A donor with mass ratio 5 in a magnetic field of 4, m = −1: a lower bound from the local energy, built term by term

An electron moves at distance r from a charge 1 fixed at the origin, and at distance ρ from the z axis. Its mass is 5 along z and 1 across, so throughout, the z terms of ∇² and of products of gradients are divided by 5. A magnetic field of strength 4 is parallel to z. In the symmetric gauge, and with spin left out, it adds 4²/8 times the squared distance from the axis, and 4/2 times the angular momentum about it. E is the lowest level with angular momentum −1 about the z axis. In the crystal's effective atomic units
  H = −∇²/2 + V, with V = −1/r − 2 + 2ρ².
A large variational calculation gives E ≈ 0.99957 (computed), and the continuum for this symmetry starts at 2. The task is to prove a lower bound without a basis set.

The configurations are 0 ≤ ρ ≤ r. The lowest state is unique and has no nodes beyond those that its symmetry forces, so it is χ times a function of r and ρ, where χ = x − iy. As ∇²χ = 0, ∇²(χf) = χΔf, where Δf = ∇²f + 2∇χ·∇f/χ. Then
  |∇r|² = 1/5 + 4ρ²/(5r²), |∇ρ|² = 1, ∇r·∇ρ = ρ/r, Δr = 4/r − 4ρ²/(5r³), Δρ = 3/ρ.

The local energy of φ = χ exp(−S) is
  W = Hφ/φ = V + ΔS/2 − |∇S|²/2.
For any state ψ of this form, integration by parts gives ⟨ψ|H − W|ψ⟩ = ∫|∇ψ − ψ∇φ/φ|²/2 ≥ 0, so E ≥ inf W (Barta's inequality). Here S must be finite inside the region. It may have cusps, but no kink across a surface, which would add a delta function to W. W is concave in the coefficients of S, so optimizing them is a convex problem with one constraint for each configuration, and only a few constraints are active. Adding a multiple of f to S changes W at the rate Δf/2 − ∇S·∇f. It can raise the best bound by at most its coefficient times the sum of these rates, weighted by the active constraints' Lagrange multipliers. Limits are for ε → 0⁺. Where W diverges, the constraint is that its leading coefficient is not negative, and the rates are those of that coefficient. The rates use the printed coefficients. Multipliers and optimized values are only computed. The multipliers add up to 1, apart from those where W diverges, and negligible ones are left out. “Proved” means that W ≥ the bound, with its denominators cleared, was verified rigorously for all configurations by Bernstein subdivision. Proved bounds are rounded down, and the gaps and their percentages come from the bounds and E as printed.

Start with S = αr, for which
  W = (2α − 1)/r − 2αρ²/(5r³) − α²/10 − 2 − 2α²ρ²/(5r²) + 2ρ².
With α = 0.7, E ≥ −2.1 is proved, which leaves a gap of 3.1 to the computed E.
At the optimum, the active constraints are:
  (1) r = 1/ε, ρ = 0 (far away, along the axis): W → −α²/10 − 2, multiplier 0.98
  (2) r = 0.2, ρ = 0.2 (perpendicular to the axis): W = −0.5α² + 8α − 6.92, multiplier 0.02
Constraint (2) lies on r = ρ, where
  W = (8α − 5)/(5ρ) − α²/2 − 2 + 2ρ².

Each new term comes from a scan of simple ones, with constants sized from the variational wave function. Every candidate in turn is added, with all the coefficients roughly optimized, and one is picked by how much of the gap it closes, with a penalty for a long Δf. The other candidates shown are sampled afterwards, favouring those that gain, but leaving out any that beat it or nearly tie. Pairs of the candidates shown are tried too, though some may be skipped. A pair is kept only if it looks clearly better than those tried that include the term picked and have no tiny coefficient. The search also tries dropping a term that it added earlier, or changing any constant in it. These tries are reported only when they are adopted.

Round 1. About 70 candidates are tried for a term βf, including these:
  f = ρ²/(3 + ρ²), Δf = 72/(3 + ρ²)³.
  f = ρ², Δf = 8.
  f = ρ²/r, Δf = 8/r − 38ρ²/(5r³) + 12ρ⁴/(5r⁵).
  f = r²/(0.3 + r²), Δf = 12(63 + 170r² − 160ρ²)/(3 + 10r²)³.
  f = r², Δf = 42/5. It makes ε²W → −2β²/5 at r = 1/ε, ρ = 0, so β = 0.
With all the coefficients optimized again:
  f | rates at (1), (2) | weighted sum | best β | bound
  ρ²/(3 + ρ²) | 1.3, 1.2 | 1.3 | 2.9 | 0.1
  ρ² | 4, 3.7 | 4.0 | 0.85 | 0.7
  ρ²/r | 0, 6.3 | 0.13 | 2.0 | −2.0
  r²/(0.3 + r²) | 0, 9.0 | 0.18 | no gain (meaning under about 1% of what is left to gain)
Keep ρ², so that S = αr + βρ².
With β = 0.84 and α = 0.63, E ≥ 0.69 is proved, which leaves a gap of 0.31.
At the optimum, the active constraints are:
  (1) r = 0.92, ρ = 0.92 (perpendicular to the axis): multiplier 1
  (2) r = ε, ρ = ε (at the origin, perpendicular to the axis): εW → 8α/5 − 1, multiplier 0.27

Round 2. About 70 candidates are tried for a term γf, including these:
  f = ρ²/(1 + r)², Δf = 8/(1 + r)² − 16ρ²/(r(1 + r)³) + 8ρ⁴/(5r³(1 + r)³) + 24ρ⁴/(5r²(1 + r)⁴) + 6ρ²/(5(1 + r)⁴).
  f = ln(1 + ρ²), Δf = 8/(1 + ρ²) − 4ρ²/(1 + ρ²)².
  f = ln(0.5 + r² − ρ²), Δf = 2/(5(0.5 + r² − ρ²)) − 4r²/(5(0.5 + r² − ρ²)²) + 4ρ²/(5(0.5 + r² − ρ²)²).
  f = ρ, Δf = 3/ρ. It makes εW → 3γ/2 at r = 0.5 + ε, ρ = ε, so γ ≥ 0.
  f = ρ⁴/(3 + r²), Δf = 24ρ²/(3 + r²) − 122ρ⁴/(5(3 + r²)²) + 8r²ρ⁴/(5(3 + r²)³) + 32ρ⁶/(5(3 + r²)³).
  f = ρ²/(0.3 + r), Δf = 8/(0.3 + r) − 8ρ²/(r(0.3 + r)²) + 4ρ⁴/(5r³(0.3 + r)²) + 8ρ⁴/(5r²(0.3 + r)³) + 2ρ²/(5(0.3 + r)³).
With all the coefficients optimized again:
  f | rates at (1), (2) | weighted sum | best γ | bound
  ρ²/(1 + r)² | −0.23, 0 | −0.23 | −1.3 | 0.82
  ln(1 + ρ²) | −0.50, 0 | −0.5 | −0.14 | 0.76
  ln(0.5 + r² − ρ²) | 0.4, 0 | 0.4 | 0.49 | 0.85
  ρ | −0.55, 1.5 | −0.15 | no gain
  ρ⁴/(3 + r²) | 0.52, 0 | 0.52 | 0.11 | 0.75
  ρ²/(0.3 + r) | −0.52, 0 | −0.52 | −0.50 | 0.83
Keep ln(0.5 + r² − ρ²), so that S = αr + βρ² + γ ln(0.5 + r² − ρ²).
With γ = 0.5, β = 0.82 and α = 0.63, E ≥ 0.848 is proved, which leaves a gap of 0.15.
At the optimum, the active constraints are:
  (1) r = 1.01, ρ = 0.94 (at 69° to the axis): multiplier 1
  (2) r = ε, ρ = ε (at the origin, perpendicular to the axis): εW → 8α/5 − 1, multiplier 0.25

Round 3. About 70 candidates are tried for a term δf, including these:
  f = r². It makes ε²W → −2δ²/5 at r = 1/ε, ρ = 0, so δ = 0.
  f = ρ²/r.
  f = rρ²/(0.3 + r²), Δf = 8r/(0.3 + r²) + 8ρ²/(r(0.3 + r²)) − 4ρ⁴/(5r³(0.3 + r²)) − 86rρ²/(5(0.3 + r²)²) − 16ρ⁴/(5r(0.3 + r²)²) + 8r³ρ²/(5(0.3 + r²)³) + 32rρ⁴/(5(0.3 + r²)³).
  f = ln(1 + r²), Δf = 42/(5(1 + r²)) − 4r²/(5(1 + r²)²) − 16ρ²/(5(1 + r²)²).
  f = ρ³/r², Δf = 15ρ/r² − 94ρ³/(5r⁴) + 32ρ⁵/(5r⁶).
  f = ρ³/(3 + r), Δf = 15ρ/(3 + r) − 10ρ³/(r(3 + r)²) + 4ρ⁵/(5r³(3 + r)²) + 8ρ⁵/(5r²(3 + r)³) + 2ρ³/(5(3 + r)³).
  f = ρ²/(0.3 + r).
With all the coefficients optimized again:
  f | rates at (1), (2) | weighted sum | best δ | bound
  ρ²/r | −0.60, 1.4 | −0.25 | −0.11 | 0.878
  rρ²/(0.3 + r²) | −0.53, 0 | −0.53 | −0.47 | 0.912
  ln(1 + r²) | −0.41, 0 | −0.41 | −0.21 | 0.898
  ρ³/r² | −0.62, 1.3 | −0.30 | −0.29 | 0.892
  ρ³/(3 + r) | 0.23, 0 | 0.23 | 0.26 | 0.910
  ρ²/(0.3 + r) | −0.46, 0 | −0.46 | −0.35 | 0.937
Keep ρ²/(0.3 + r), so that S = αr + βρ² + γ ln(0.5 + r² − ρ²) + δρ²/(0.3 + r).
With δ = −0.35, γ = 0.4, β = 0.91 and α = 0.81, E ≥ 0.936 is proved, which leaves a gap of 0.064.
At the optimum, the active constraints are:
  (1) r = 1.102, ρ = 1.04 (at 71° to the axis): multiplier 0.81
  (2) r = 0.7, ρ = 0 (along the axis): multiplier 0.1
  (3) r = 0.31, ρ = 0.31 (perpendicular to the axis): multiplier 0.09
Constraint (2) lies on ρ = 0, where
  W = (2α − 1)/r + 4β − 2 + γ/(5(0.5 + r²)) − 2γr²/(5(0.5 + r²)²) + 4δ/(0.3 + r) − (α + 2γr/(0.5 + r²))²/10.

Round 4. Try other constants in the term ln(0.5 + r² − ρ²), written as ln(k + r² − ρ²):
  k = 0.1: 0.883
  k = 0.2: 0.906
  k = 1: 0.956
  k = 3: 0.948
Keep k = 1, so that S = αr + βρ² + γ ln(1 + r² − ρ²) + δρ²/(0.3 + r).
With δ = −0.32, γ = 0.85, β = 0.91 and α = 0.79, E ≥ 0.953 is proved, which leaves a gap of 0.047.
At the optimum, the active constraints are:
  (1) r = 1.129, ρ = 1.06 (at 70° to the axis): multiplier 0.77
  (2) r = 0.34, ρ = 0.34 (perpendicular to the axis): multiplier 0.13
  (3) r = 0.9, ρ = 0 (along the axis): multiplier 0.1

Round 5. About 60 candidates are tried for a term ηf, including these:
  f = ρ⁶/r⁵, Δf = 48ρ⁴/r⁵ − 74ρ⁶/r⁷ + 28ρ⁸/r⁹.
  f = r²ρ²/(3 + r²), Δf = 8r²/(3 + r²) + 82ρ²/(5(3 + r²)) − 18r²ρ²/(3 + r²)² − 32ρ⁴/(5(3 + r²)²) + 8r⁴ρ²/(5(3 + r²)³) + 32r²ρ⁴/(5(3 + r²)³).
  f = ρ³/r, Δf = 15ρ/r − 48ρ³/(5r³) + 12ρ⁵/(5r⁵).
  f = ln(1 + r), Δf = 4/(r(1 + r)) − 4ρ²/(5r³(1 + r)) − 1/(5(1 + r)²) − 4ρ²/(5r²(1 + r)²).
With all the coefficients optimized again:
  f | rates at (1), (2), (3) | weighted sum | best η | bound
  ρ⁶/r⁵ | −0.97, 1.8, 0 | −0.51 | −0.035 | 0.972
  r²ρ²/(3 + r²) | 0.064, 0.38, 0.85 | 0.18 | 0.059 | 0.961
  ρ³/r | −0.98, 3.1, 0 | −0.35 | −0.079 | 0.970
  ln(1 + r) | −0.49, 2.4, 0.97 | 0.032 | 0.27 | 0.958
Keep ρ⁶/r⁵, so that S = αr + βρ² + γ ln(1 + r² − ρ²) + δρ²/(0.3 + r) + ηρ⁶/r⁵.
With η = −0.034, δ = −0.38, γ = 0.74, β = 0.925 and α = 0.853, E ≥ 0.97 is proved, which leaves a gap of 0.030.
At the optimum, the active constraints are:
  (1) r = 1.142, ρ = 1.07 (at 70° to the axis): multiplier 0.77
  (2) r = 0.42, ρ = 0.37 (at 62° to the axis): multiplier 0.17
  (3) r = 0.8, ρ = 0 (along the axis): multiplier 0.06

Round 6. About 50 candidates are tried for a term ζf, including these:
  f = ρ⁴/(1 + r)³, Δf = 24ρ²/(1 + r)³ − 36ρ⁴/(r(1 + r)⁴) + 12ρ⁶/(5r³(1 + r)⁴) + 48ρ⁶/(5r²(1 + r)⁵) + 12ρ⁴/(5(1 + r)⁵).
  f = ρ⁴/(1 + r)⁴, Δf = 24ρ²/(1 + r)⁴ − 48ρ⁴/(r(1 + r)⁵) + 16ρ⁶/(5r³(1 + r)⁵) + 16ρ⁶/(r²(1 + r)⁶) + 4ρ⁴/(1 + r)⁶.
  f = ρ²/(r(1 + r)), Δf = 8/(r(1 + r)) − 38ρ²/(5r³(1 + r)) + 12ρ⁴/(5r⁵(1 + r)) − 38ρ²/(5r²(1 + r)²) + 12ρ⁴/(5r⁴(1 + r)²) + 2ρ²/(5r(1 + r)³) + 8ρ⁴/(5r³(1 + r)³).
  f = ρ³/r.
  f = ln(0.5 + r² − ρ²).
  f = ρ⁴/(r³(1 + r)), Δf = 24ρ²/(r³(1 + r)) − 168ρ⁴/(5r⁵(1 + r)) + 12ρ⁶/(r⁷(1 + r)) − 54ρ⁴/(5r⁴(1 + r)²) + 28ρ⁶/(5r⁶(1 + r)²) + 2ρ⁴/(5r³(1 + r)³) + 8ρ⁶/(5r⁵(1 + r)³).
  f = r²ρ²/(3 + r²).
With all the coefficients optimized again:
  f | rates at (1), (2), (3) | weighted sum | best ζ | bound
  ρ⁴/(1 + r)³ | −0.12, 0.34, 0 | −0.035 | −0.33 | 0.9797
  ρ⁴/(1 + r)⁴ | −0.086, 0.21, 0 | −0.031 | −0.37 | 0.9774
  ρ²/(r(1 + r)) | −0.42, 1.3, 2.8 | 0.066 | 0.043 | 0.9742
  ρ³/r | −1.04, 3.19, 0 | −0.26 | −0.026 | 0.9752
  ln(0.5 + r² − ρ²) | −0.066, 0.20, −0.46 | −0.044 | −0.19 | 0.9787
  ρ⁴/(r³(1 + r)) | −0.48, 1.8, 0 | −0.064 | −0.028 | 0.9731
  r²ρ²/(3 + r²) | 0.024, 0.47, 0.70 | 0.14 | 0.042 | 0.9762
Keep ρ⁴/(1 + r)³, so that S = αr + βρ² + γ ln(1 + r² − ρ²) + δρ²/(0.3 + r) + ηρ⁶/r⁵ + ζρ⁴/(1 + r)³.
With ζ = −0.33, η = −0.022, δ = −0.49, γ = 0.67, β = 0.998 and α = 0.904, E ≥ 0.9792 is proved, which leaves a gap of 0.020.

In all, S = 0.904r + 0.998ρ² + 0.67 ln(1 + r² − ρ²) − 0.49ρ²/(0.3 + r) − 0.022ρ⁶/r⁵ − 0.33ρ⁴/(1 + r)³
gives E ≥ 0.9792. The gap is 0.66% of the first one, and 2.0% of the binding energy. Optimized, all the terms give 0.980, and leaving out one that was added earlier would give:
  without ρ²: −2.0
  without ln(1 + r² − ρ²): 0.891
  without ρ²/(0.3 + r): 0.921
  without ρ⁶/r⁵: 0.970